Adsorbed layer on the honeycomb lattice, with a hard core, V₂ and V₃

The infinite honeycomb lattice consists of the integer points (x, y) with x − y not divisible by 3, with metric R² = x² + xy + y². Each site has an occupation n = 0 or 1, and H = Σ V nᵢnⱼ, counting each pair once, with couplings labelled by symmetry class. No two particles may form a pair of class 1. The particles model adatoms on the threefold hollows of a close-packed layer, ignoring any lower symmetry of the substrate.

class | R² | example | pairs per site
1 | 1 | (1,0) to (0,1) | 3/2
2 | 3 | (2,0) to (0,1) | 3
3 | 4 | (−1,0) to (1,0) | 3/2

Bound the least energy per site E₀ at each coverage θ from 0 to close packing, for (V₂, V₃) = (1, 1), (6, 5) and (8, −1).

With spatial averages θ = ⟨n⟩ and P = ⟨nᵢnⱼ⟩, the energy per site is E = 3V₂P₂ + (3/2)V₃P₃. An inequality that holds in every state of a small cluster can be averaged over all the cluster's symmetry images. That makes it a linear constraint on these moments in any configuration, periodic or not. Below, a, b, c, … are the values on a cluster's sites, in order, and brackets give the classes of their pairs. Coexisting domains of two structures attain the chord between their points (θ, E). Kanamori's method proves a chord to be E₀ by writing E minus the chord as a sum of nonnegative terms.

For (1, 1), E = 3P₂ + (3/2)P₃. A search of periodic cells suggests these structures, with moments (θ, P₂, P₃):
I: the empty lattice; (0, 0, 0); E = 0
II: particles only at (1,0), with periods (3,0), (0,3) (6-site √3×√3 cell); (1/6, 0, 0); E = 0
III: particles only where x − y ≡ 1, 5 mod 9 (6-site cell); (1/3, 1/9, 1/9); E = 1/2
IV: particles only where x − y ≡ 1 mod 3 (2-site cell); (1/2, 1/2, 0); E = 3/2

Chord I–II is exact, as E = 3P₂ + (3/2)P₃ ≥ 0.
On the regular hexagon a (1,0), b (2,0), c (0,1), d (2,1), e (0,2), f (1,2) [ab, ac, bd, ce, df, ef excluded; ad, ae, bc, bf, cf, de in class 2; af, be, cd in 3], the integer N = a+b+c+d+e+f has ⟨N⟩ = 6θ and ⟨N²⟩ = 6θ + 12P₂ + 6P₃, so (N−1)(N−2) ≥ 0 gives L₁ = 1 − 6θ + 6P₂ + 3P₃ ≥ 0.
Chord II–III is exact, as E − (3θ − 1/2) = (1/2)L₁ ≥ 0.
On the 4-site cluster a (1,0), b (2,0), c (0,1), d (0,2) [ab, ac, cd excluded; ad, bc in 2; bd in 3], N = a+b+c+d has ⟨N⟩ = 4θ and ⟨N²⟩ = 4θ + 4P₂ + 2P₃, so (N−1)(N−2) ≥ 0 gives L₂ = 1 − 4θ + 2P₂ + P₃ ≥ 0.
Chord III–IV is exact, as E − (6θ − 3/2) = (3/2)L₂ ≥ 0.
On (1,0), (0,1) [excluded], L₃ = ⟨(1−a)(1−b)⟩ = 1 − 2θ ≥ 0.
Also 1/2 − θ = (1/2)L₃, so IV is close-packed.

So at chemical potential μ the ground state has θ = 1/6 for 0 < μ < 3 and θ = 1/3 for 3 < μ < 6. A linear program at fixed θ also bounds E₀, starting from the range that the one-site moment leaves each term alone (Fréchet's inequalities). The table gives its bound at the θ of II, III and IV as larger clusters are admitted, and the worst gap there, relative to |E| = 3/2 of IV.

θ | 1/6 | 1/3 | 1/2 | gap
each term alone (Fréchet) | 0 | 0 | 0 | 100%
plus L on ≤ 2 sites | 0 | 0 | 0 | 100%
plus L on ≤ 4 sites | 0 | 1/2 | 3/2 | 0
plus L on ≤ 6 sites | 0 | 1/2 | 3/2 | 0

For (6, 5), E = 18P₂ + (15/2)P₃. The candidates are:
I: θ = 0, E = 0
II: θ = 1/6, E = 0
V: particles only where 4x − y ≡ 1, 11 mod 12 (8-site cell); (1/4, 0, 1/6); E = 5/4
III: θ = 1/3, E = 17/6
VI: particles only where 2x − 5y ≡ 1, 2, 5, 13, 16, 17 mod 24 (16-site cell); (3/8, 1/6, 1/6); E = 17/4
VII: particles only where 7x − y ≡ 1, 4, 10, 14, 16, 20, 26, 29, 31, 35, 40, 44 mod 45 (30-site cell); (2/5, 2/9, 7/45); E = 31/6
IV: θ = 1/2, E = 9

Chord I–II is exact, as E = 18P₂ + (15/2)P₃ ≥ 0.
Chord II–V is exact, as E − (15θ − 5/2) = (5/2)L₁ + 3P₂ ≥ 0.
On the centred triangle a (1,−1), b (1,0), c (2,0), d (0,1) [ab, bc, bd excluded; ac, ad, cd in 2], N = a+b+c+d has ⟨N⟩ = 4θ and ⟨N²⟩ = 4θ + 6P₂, so (N−1)(N−2) ≥ 0 gives L₄ = 1 − 4θ + 3P₂ ≥ 0.
Chord V–III is exact, as E − (19θ − 7/2) = (5/2)L₁ + L₄ ≥ 0.
Chord III–VI is exact, as E − (34θ − 17/2) = (15/2)L₂ + L₄ ≥ 0.
On a (−1,0), b (1,0), c (2,0), d (−1,1), e (0,1), f (2,1), g (−2,2), k (0,2), l (1,2), add these lines, whose means follow the arrows:
  2f − (b + e + k) − 2(a + g) − 3d → −8θ
  2(bd + dk) + ae + ag + eg − (bf + ce + el + fk) → 3P₂
  ab + gk − (bl + ck) − 3ef → −3P₃
  ac + gl − 2df → 0, in a further class 5, with R² = 9
Over 85 allowed states the least sum is −3, so L₅ = 3 − 8θ + 3P₂ − 3P₃ ≥ 0.
Chord VI–VII is exact, as E − ((110/3)θ − 19/2) = (17/2)L₂ + (1/3)L₅ ≥ 0.
On (−1,0), (1,0), (0,1) [bc excluded; ac in 2; ab in 3], (b+c−a)(b+c−a−1) ≥ 0 gives L₆ = θ − P₂ − P₃ ≥ 0.
On a (2,−3), b (0,−2), c (2,−2), d (0,−1), e (1,−1), f (3,−1), g (4,−1), k (1,0), l (2,0), m (−1,1), o (0,1), p (2,1), r (3,1), s (−2,2), t (0,2), u (−1,3), add:
  −(a + b + g + r + s + u) − 6(e + l + o) − 14k → −38θ
  2(cd + ck + dk + fk + fp + km + kp + kt + mt) + ae + be + gl + lr + os + ou − 2(ab + gr + su) − 6(cf + dm + pt) → 0, in class 2
  −(ad + bc + fr + gp + mu + st) − 4(cl + do + ef + em + lt + op) → −30P₃
  2(ag + bs + ru) − 2(ct + dp + fm) → 0, in a further class 6, with R² = 12
Over 2,926 allowed states the least sum is −20, so L₇ = 10 − 19θ − 15P₃ ≥ 0.
Chord VII–IV is not proved: E − ((115/3)θ − 673/66) = (211/22)L₂ + (13/11)L₆ + (2/33)L₇ ≥ 0 falls 1/33 short, at moments (5/11, 4/11, 1/11) for which no structure was found.
So θ = 1/6 for 0 < μ < 15, θ = 1/4 for 15 < μ < 19, θ = 1/3 for 19 < μ < 34 and θ = 3/8 for 34 < μ < 110/3. This leaves out the structures next to an unproved chord. At θ = 1/2 the linear program's bound, with Fréchet's inequalities always kept, drops from 9 to 6 without L₂ and 179/20 without L₆. No other single L matters there.

For (8, −1), E = 24P₂ − (3/2)P₃. The candidates are:
I: θ = 0, E = 0
VIII: particles only at (0,1), (2,1), with periods (2,2), (−2,4) (8-site 2×2 cell); (1/4, 0, 1/4); E = −3/8
IX: particles only at (0,−1), (5,0), (0,1), (2,1), (1,3), (1,5), with periods (3,3), (−3,6) (18-site 3×3 cell); (1/3, 1/9, 2/9); E = 7/3
VI: θ = 3/8, E = 15/4
VII: θ = 2/5, E = 51/10
IV: θ = 1/2, E = 12

Chord I–VIII is exact, as E + (3/2)θ = (3/2)L₆ + (51/2)P₂ ≥ 0.
Chord VIII–IX is exact, as E − ((65/2)θ − 17/2) = (17/2)L₄ + (3/2)L₆ ≥ 0.
Chord IX–VI is exact, as E − (34θ − 9) = (15/2)L₄ + (1/2)L₅ ≥ 0.
Chord VI–VII is exact, as E − (54θ − 33/2) = (15/2)L₂ + 3L₅ ≥ 0.
Chord VII–IV is not proved: E − (69θ − 501/22) = (381/22)L₂ + (117/11)L₆ + (6/11)L₇ ≥ 0 falls 3/11 short, at moments (5/11, 4/11, 1/11) for which no structure was found.
So θ = 1/4 for −3/2 < μ < 65/2, θ = 1/3 for 65/2 < μ < 34 and θ = 3/8 for 34 < μ < 54. This leaves out the structures next to an unproved chord. At θ = 1/2 the linear program's bound drops from 12 to 8 without L₂ and 231/20 without L₆. No other single L matters there.

The searches whose results were kept took 1 s.